A relativistic kinetic energy with a quartic potential on the line

(a) A particle on the line has H = √(p² + M²) + V with M = 0 and V = x⁴ + 4|x|³ − 2x² (ħ = c = 1). Enclose its lowest energy E₀.
(b) As in (a), with V = x⁴ + 9|x|³ − 2x².

Bounds are rounded outwards (lower ones down, upper ones up). Gaps and percentages come from the rounded numbers as printed.

(a) As e^(−t|p|) preserves positivity, Barta's |p| ≥ (|p|φ)/φ holds for φ > 0. On the Poisson kernel b(b² + x²)^(−1), |p| acts as −∂/∂b. Take x > 0, since all terms are even.

φ = (1 + x²)^(−1) gives |p| ≥ (1 − x²)/(1 + x²). With U = V + (1 − x²)/(1 + x²),
  (x² + 1)(U − 5/8) = x⁶ + 4x⁵ − x⁴ + 4x³ − 29x²/8 + 3/8 = (x − 1/2)²(x⁴ + 5x³ + 7x²/2 + 6x + 3/2) + x⁴/4 + x³/4 ≥ 0
so E₀ ≥ 5/8 = 0.625.

Upper bound. The state ψ = e^(−a²x²/2) has ⟨H⟩ = a/√π + 3/(4a⁴) + 4/(√π·a³) − 1/a². That is least near a = 1.73, and a = 5/3 gives E₀ ≤ 5/(3√π) + 243/2500 + 108/(125√π) − 9/25 < 1.165.

So 0.625 ≤ E₀ ≤ 1.165, a gap of 45% of the height above M + min V (1.21). Numerically (uncertified) E₀ ≈ 1.1505. On the same scale the lower bound misses it by 43%, and the upper by 1.2%.

(b) φ = (4/9 + x²)^(−1) gives |p| ≥ (2/3 − 3x²/2)/(4/9 + x²). With U = V + (2/3 − 3x²/2)/(4/9 + x²),
  (9x² + 4)(U − 49/50) = 9x⁶ + 81x⁵ − 14x⁴ + 36x³ − 758x²/25 + 52/25 = (x − 2/5)²(9x⁴ + 441x³/5 + 217x²/4 + 65x + 13) + 87x⁴/100 + 36x³/125 ≥ 0
so E₀ ≥ 49/50 = 0.98.

Upper bound. The state ψ = e^(−a²x²/2) has ⟨H⟩ = a/√π + 3/(4a⁴) + 9/(√π·a³) − 1/a². That is least near a = 2.16, and a = 7/3 gives E₀ ≤ 7/(3√π) + 243/9604 + 243/(343√π) − 9/49 < 1.56.

So 0.98 ≤ E₀ ≤ 1.56, a gap of 37% of the height above M + min V (1.55). Numerically (uncertified) E₀ ≈ 1.537. On the same scale the lower bound misses it by 36%, and the upper by 1.5%.